Building Bazley's bound for ¹Σ⁺, ³Σ⁺ and ³Π in BeH₂⁴⁺ (line with spacings R and 5R/4, R = 1.25 bohr)

Two electrons move in the continuum around fixed nuclei: H(1), H(2) and Be lie on a line in that order, with spacings R and 5R/4, where R = 1.25. In atomic units Ĥ = h₁ + h₂ + 1/r₁₂, with h = −∇²/2 − 1/r_H(1) − 1/r_H(2) − 4/r_Be. Energies omit the nuclear repulsion, 1/1.25 + 4/1.5625 + 4/2.8125 ≈ 4.782. The point group is C∞v, of whose rotations about the z axis only multiples of 45° are used to sort the states. In each of the sectors ¹Σ⁺ (totally symmetric), ³Σ⁺ and ³Π (transforming like x), the levels are E₀ ≤ E₁ ≤ …, with each multiplet counted once. Which configurations carry the lower bound on E₀?

Bounds are rounded outwards (lower ones down, upper ones up). Gaps and percentages come from the printed numbers.

The states of h below −1.16 are counted by the eigenvalues above 1 of its Birman–Schwinger kernel. Expanding that in 1518 Sturmians, with a bound on the rest, shows that eigenvalue number 19 is at most 0.967, so there are only 18: 8×σ + 4×π + δ. Gaussian orbitals |i⟩ approximate those, and 7×σ + 3×π + δ more, marked °, allow for correlation. Bounds on their residuals prove h ≥ Σ eᵢ|i⟩⟨i| − 1.16(1 − P), where P projects on all 33. These are the main ones used below, with their radius about the centre of charge, their mean inverse distance from each kind of centre (which shows where they sit) and their e:

orbital | √⟨r²⟩ | ⟨1/r_H(1)⟩ | ⟨1/r_H(2)⟩ | ⟨1/r_Be⟩ | e
1σ | 0.840 | 0.36 | 0.64 | 4.00 | −9.002
2σ | 1.16 | 0.65 | 1.37 | 0.87 | −3.651
1π | 1.42 | 0.37 | 0.61 | 1.02 | −2.928
3σ | 1.87 | 0.29 | 0.44 | 1.04 | −2.710
4σ | 1.9 | 1.08 | 0.83 | 0.67 | −2.495
2π | 2.1 | 0.51 | 0.63 | 0.55 | −1.868
5σ | 2.5 | 0.47 | 0.72 | 0.50 | −1.776
3π | 3.0 | 0.27 | 0.37 | 0.49 | −1.478
6σ | 2.7 | 0.68 | 0.57 | 0.54 | −1.424
7σ | 3.5 | 0.21 | 0.29 | 0.49 | −1.365
5π° | 2.4 | 0.30 | 0.44 | 0.92 | −0.756
10σ° | 2.7 | 0.60 | 0.65 | 0.68 | −0.619
6π° | 2.0 | 0.39 | 0.72 | 0.97 | −0.529
11σ° | 2.6 | 0.37 | 0.67 | 0.84 | −0.472
7π° | 1.2 | 0.36 | 0.65 | 2.51 | 2.668
14σ° | 1.1 | 0.42 | 0.79 | 2.74 | 3.532
15σ° | 1.1 | 0.35 | 0.63 | 6.29 | 5.863

Without repulsion a configuration has its bare energy, the sum of its e. A state with an electron outside P is only known to lie above −9.002 − 1.16 = −10.162, a ceiling on every bound from these orbitals. Bazley's projection restores part of the repulsion: by Cauchy–Schwarz, 1/r₁₂ is at least the operator that is (Q r₁₂ Q)⁻¹ on a set Q of configurations and 0 elsewhere, so that replacement lowers every level. A bound is set either by an eigenvalue of the matrix inside Q or by something left outside. Q starts from the lowest configuration. Each later step adds the lowest one outside if that holds the bound down, and otherwise the one that gains most at that step. The first few give a certificate: with their bare energies D on a diagonal and a rounded matrix M ≥ Q r₁₂ Q, completing squares in D + M⁻¹ − x leaves as many negative ones as there are eigenvalues below x. That is done with the exact M⁻¹ and shown rounded, without terms under 0.0005, and rounding M and x can leave it a little below the table's row for the same configurations. The conclusions use each table's last row, and not these short certificates.

¹Σ⁺ has 15·16/2 (σ⊗σ) + 7·8/2 (π⊗π) + 2·3/2 (δ⊗δ) = 151 configurations. From above, 128 correlated Gaussians give −15.6555, which leaves 2.3485 to recover from bare (1σ)².

added to Q | its bare energy | bound set by | E₀ ≥ | recovered
(1σ)² | −9.002 − 9.002 = −18.004 | Q's matrix | −16.178 | 77.8%
1σ 15σ° | −9.002 + 5.863 = −3.139 | Q's matrix | −16.135 | 79.6%
1σ 3σ | −9.002 − 2.710 = −11.712 | Q's matrix | −16.092 | 81.4%
1σ 11σ° | −9.002 − 0.472 = −9.474 | Q's matrix | −16.070 | 82.4%
1σ 7σ | −9.002 − 1.365 = −10.367 | Q's matrix | −16.041 | 83.6%
1σ 2σ | −9.002 − 3.651 = −12.653 | Q's matrix | −16.027 | 84.2%
1σ 4σ | −9.002 − 2.495 = −11.497 | Q's matrix | −16.010 | 84.9%
all 151 |  | Q's matrix | −15.816 | 93.2%

For the first three, with x = −16.095:

rows of M | rows of M⁻¹, to four decimals | diagonal of D + M⁻¹ − x
0.548  −0.094  −0.125 | 1.9237  0.3151  0.1967 | 0.0147
−0.094  0.637  −0.101 | 0.3151  1.6398  0.1481 | 14.5958
−0.125  −0.101  1.384 | 0.1967  0.1481  0.7511 | 5.1341

The quadratic form is about 14.596(v₂ + 0.022v₁ + 0.010v₃)² + 5.133(v₃ + 0.038v₁)² + 0.0006v₁². Outside Q nothing is below 1σ 2σ at −12.653, so E₀ ≥ −16.095, against the table's −16.092.

³Σ⁺ has 15·14/2 (σ⊗σ) + 7·6/2 (π⊗π) + 2·1/2 (δ⊗δ) = 127 configurations. From above, 256 correlated Gaussians give −11.9407, which leaves 0.7123 to recover from bare 1σ 2σ.

added to Q | its bare energy | bound set by | E₀ ≥ | recovered
1σ 2σ | −9.002 − 3.651 = −12.653 | Q's matrix | −12.011 | 90.1%
1σ 4σ | −9.002 − 2.495 = −11.497 | Q's matrix | −11.991 | 92.9%
1σ 6σ | −9.002 − 1.424 = −10.426 | Q's matrix | −11.986 | 93.6%
1σ 10σ° | −9.002 − 0.619 = −9.621 | Q's matrix | −11.980 | 94.5%
2σ 3σ | −3.651 − 2.710 = −6.361 | Q's matrix | −11.977 | 94.9%
1σ 5σ | −9.002 − 1.776 = −10.778 | Q's matrix | −11.975 | 95.2%
2σ 14σ° | −3.651 + 3.532 = −0.119 | Q's matrix | −11.973 | 95.5%
all 127 |  | Q's matrix | −11.951 | 98.6%

For the first three, with x = −11.987:

rows of M | rows of M⁻¹, to four decimals | diagonal of D + M⁻¹ − x
1.558  −0.453  −0.132 | 0.6923  0.1552  0.0630 | 0.0263
−0.453  2.257  −0.582 | 0.1552  0.5022  0.1084 | 0.9922
−0.132  −0.582  2.886 | 0.0630  0.1084  0.3712 | 1.9322

The quadratic form is about 1.932(v₃ + 0.033v₁ + 0.056v₂)² + 0.986(v₂ + 0.154v₁)² + 0.0009v₁². Outside Q nothing is below 1σ 3σ at −11.712, so E₀ ≥ −11.987, against the table's −11.986.

³Π has 15·7 (σ⊗π) + 7·2 (π⊗δ) = 119 configurations. From above, 256 correlated Gaussians give −11.0754, which leaves 0.8546 to recover from bare 1σ 1π.

added to Q | its bare energy | bound set by | E₀ ≥ | recovered
1σ 1π | −9.002 − 2.928 = −11.930 | Q's matrix | −11.168 | 89.2%
1σ 3π | −9.002 − 1.478 = −10.480 | Q's matrix | −11.153 | 90.9%
1σ 5π° | −9.002 − 0.756 = −9.758 | Q's matrix | −11.139 | 92.6%
1σ 2π | −9.002 − 1.868 = −10.870 | Q's matrix | −11.132 | 93.4%
1σ 7π° | −9.002 + 2.668 = −6.334 | Q's matrix | −11.126 | 94.1%
1π 3σ | −2.928 − 2.710 = −5.638 | Q's matrix | −11.122 | 94.5%
1σ 6π° | −9.002 − 0.529 = −9.531 | Q's matrix | −11.120 | 94.8%
all 119 |  | Q's matrix | −11.088 | 98.5%

For the first three, with x = −11.14:

rows of M | rows of M⁻¹, to four decimals | diagonal of D + M⁻¹ − x
1.311  −0.321  −0.194 | 0.8107  0.1238  0.1191 | 0.0207
−0.321  2.675  −0.595 | 0.1238  0.4201  0.1413 | 1.0801
−0.194  −0.595  1.939 | 0.1191  0.1413  0.5710 | 1.9530

The quadratic form is about 1.953(v₃ + 0.061v₁ + 0.072v₂)² + 1.070(v₂ + 0.108v₁)² + 0.0010v₁². Outside Q nothing is below 1σ 2π at −10.870, so E₀ ≥ −11.14, against the table's −11.139.

Taking out of the full Q every configuration with an orbital of one symmetry lowers the bounds by:

orbitals | ¹Σ⁺ | ³Σ⁺ | ³Π
σ | 2.188 (to bare (1σ)²) | 0.702 (to bare 1σ 2σ) | 0.842 (to bare 1σ 1π)
π | 0.063 | 0.005 | 0.842 (to bare 1σ 1π)
δ | 0.001 | under 0.001 | 0.008

The full bounds took 12 s. In the vector that attains each (uncertified), the slack comes from the projected repulsion and from replacing h by e. Those two parts reach from the unrounded bound up to that vector's own true energy, and so need not add up to the gap to the Gaussians' upper bound. That gap is also given relative to the ionization energy (the ion's ground energy, from a separate trial function, less this level's upper bound: −8.998 + 15.655 = 6.657 for ¹Σ⁺, −8.998 + 11.940 = 2.942 for ³Σ⁺, −8.998 + 11.075 = 2.077 for ³Π).

sector | leading weights | true − projected repulsion | ⟨h₁ + h₂⟩ − bare | gap
¹Σ⁺ | (1σ)² 0.988, 1σ 3σ 0.0037, 1σ 2σ 0.0027 | 2.2542 − 2.0916 = 0.1626 | 0.0120 | 0.1605 (2.4%)
³Σ⁺ | 1σ 2σ 0.962, 1σ 4σ 0.031, 1σ 3σ 0.0028 | 0.6562 − 0.6534 = 0.0028 | 0.0077 | 0.0103 (0.35%)
³Π | 1σ 1π 0.950, 1σ 2π 0.025, 1σ 3π 0.017 | 0.7790 − 0.7725 = 0.0065 | 0.0087 | 0.0126 (0.61%)